Certifying the spin gap of 1,2,4-triazine in the Pariser–Parr–Pople model

The molecule is C₃H₃N₃, with the SMILES c1cnncn1. Its six heavy atoms, numbered in that order, have one π orbital each, and the six bonds are 1–2–3–4–5–6 and 1–6. The Hamiltonian is H = −t Σ hᵢⱼ + Σ εᵢnᵢ + U Σ nᵢ↑nᵢ↓ + Σ Vᵢⱼ(nᵢ − 1)(nⱼ − 1), where hᵢⱼ = Σσ (c†ᵢσ cⱼσ + h.c.) hops along a bond. Here t = 2.4 eV and U = 11.26 eV. The site energy εᵢ is −2 eV on nitrogens 3, 4 and 6, and 0 elsewhere. The geometry is idealized as flat, with bonds of 1.4 Å and regular rings. The last sum has each pair of atoms once. At r Å apart, Vᵢⱼ is Ohno's form U/√(1 + (Ur/14.4)²) rounded to 0.01 eV, which at the shortest distances gives 7.59 eV at 1.40 Å, 5.25 eV at 2.425 Å and 4.68 eV at 2.80 Å.

For six π electrons in this finite lattice model, E(S) is the lowest energy with total spin S. Which spin lies lowest, and by how much?

Bounds are rounded outwards (lower ones down, upper ones up, after a tiny safety margin that can shift even round values). Gaps and percentages come from the rounded numbers.

The Hückel levels are −5.991, −4.011, −2.894, 0.894, 2.011 and 3.991 eV, so six free electrons close a shell below a gap of 3.788 eV. Atom by atom, the frontier orbitals are (0.42, 0.57, 0.27, −0.47, −0.44, −0.06) at −2.894 eV and (0.47, 0.27, −0.57, 0.42, 0.06, −0.44) at 0.894 eV.

S | multiplets | free electrons | E(S) ≤ (numerical eigenvector)
0 | 175 | −25.79 | −20.406
1 | 189 | −22.00 | −16.740
2 | 35 | −15.98 | −12.474
3 | 1 | −6.00 | −5.999

The trial states suggest Δ = E(1) − E(0) ≈ 3.666 eV, but a positive lower bound on Δ needs a lower bound on E(1) above −20.406 eV. We minimize ⟨H⟩ over moments for which ⟨A†B⟩ is a positive semidefinite matrix, and verify the dual solution in interval arithmetic. The sector enters as ⟨A†Z⟩ = 0 for Z = Σnᵢ − 6 and the total Sᶻ − S and S⁺, which annihilate a multiplet's top state. Rung 0 draws A and B from 1, cᵢσ, nᵢ, nᵢ↑nᵢ↓, cᵢ↑cᵢ↓ and the spins Sᵢ, and each later rung adds a family, all together with adjoints, spin-rotated images and i ↔ j.

rung | added | moments | seconds | E(0) ≥ | E(1) ≥ | Δ ≥ | Δ ≤
0 | – | 117 and 213 | 0.2 | −25.201 | −20.403 | 0.003 | 8.461
1 | nᵢ↓cᵢ↑ on the 6 atoms | 162 and 303 | 0.1 | −22.970 | −19.369 | 1.037 | 6.230
2 | c†c and cc on all 15 pairs (the D, Q and G conditions) | 492 and 1173 | 5.7 | −20.536 | −16.868 | 3.538 | 3.796
3 | Sᶻᵢcⱼ↑ + S⁻ᵢcⱼ↓ on the 6 bonds | 594 and 1377 | 7.1 | −20.536 | −16.868 | 3.538 | 3.796
4 | nᵢcⱼ↑ on the 6 bonds | 780 and 1761 | 11 | −20.530 | −16.865 | 3.541 | 3.790
5 | c†ⱼ↓cᵢ↑cᵢ↓ on the 6 bonds | 1038 and 2277 | 15 | −20.505 | −16.860 | 3.546 | 3.765
6 | Sᶻᵢcₖ↑ + S⁻ᵢcₖ↓ on the 6 pairs i, k two bonds apart | 1320 and 2925 | 26 | −20.487 | −16.854 | 3.552 | 3.747

Rung 0 is the first to prove Δ > 0, and the last bracket is 5.3% as wide as the expected gap. For the other spins, rung 0 without the condition on S⁺ gives E(S) ≥ −15.601 eV for all S ≥ 2. So the ground state is a singlet, and these bounds put every other spin at least 3.552 eV higher. Here the sectors are small enough for verified Cholesky factorizations of H − E. With the numerical eigenvectors they give −20.4063 ≤ E(0) ≤ −20.4062 eV and −16.7406 ≤ E(1) ≤ −16.7405 eV, so 3.6656 ≤ Δ ≤ 3.6658 eV. The differences of each rung's two lower bounds, 3.601, 3.668, 3.668, 3.665, 3.645 and 3.633 eV from rung 1 on, are only estimates. At rung 4, a rotation-invariant mixture with only ⟨S²⟩ ≥ 2 has 780 moments and gives E(1) ≥ −18.225 eV, a loss of 1.360 eV. Keeping Sᶻ = 1 but dropping the condition on S⁺ gives −16.866 eV, a loss of 0.001 eV.

Some uncertified moments at rung 6, beside the trial states', are:

moment | S = 0, optimum | S = 0, trial | S = 1, optimum | S = 1, trial
⟨Sᶻ₁⟩ | 0.000 | 0.000 | 0.208 | 0.243
⟨Sᶻ₂⟩ | 0.000 | 0.000 | 0.156 | 0.128
⟨Sᶻ₃⟩ | 0.000 | 0.000 | 0.156 | 0.128
⟨Sᶻ₄⟩ | 0.000 | 0.000 | 0.208 | 0.243
⟨Sᶻ₅⟩ | 0.000 | 0.000 | 0.136 | 0.129
⟨Sᶻ₆⟩ | 0.000 | 0.000 | 0.136 | 0.129
⟨h₁₂⟩ | 1.227 | 1.232 | 0.859 | 0.811
⟨h₁₆⟩ | 1.281 | 1.288 | 0.879 | 0.815
⟨h₂₃⟩ | 1.320 | 1.329 | 1.046 | 1.193
⟨h₃₄⟩ | 1.227 | 1.232 | 0.859 | 0.811
⟨h₄₅⟩ | 1.281 | 1.288 | 0.879 | 0.815
⟨h₅₆⟩ | 1.232 | 1.238 | 1.070 | 1.163
electrons per orbital at −4.011 | 1.943 | 1.949 | 1.619 | 1.526
electrons per orbital at −2.894 | 1.928 | 1.935 | 1.366 | 1.461
electrons per orbital at 0.894 | 0.072 | 0.065 | 0.634 | 0.539
electrons per orbital at 2.011 | 0.057 | 0.051 | 0.381 | 0.474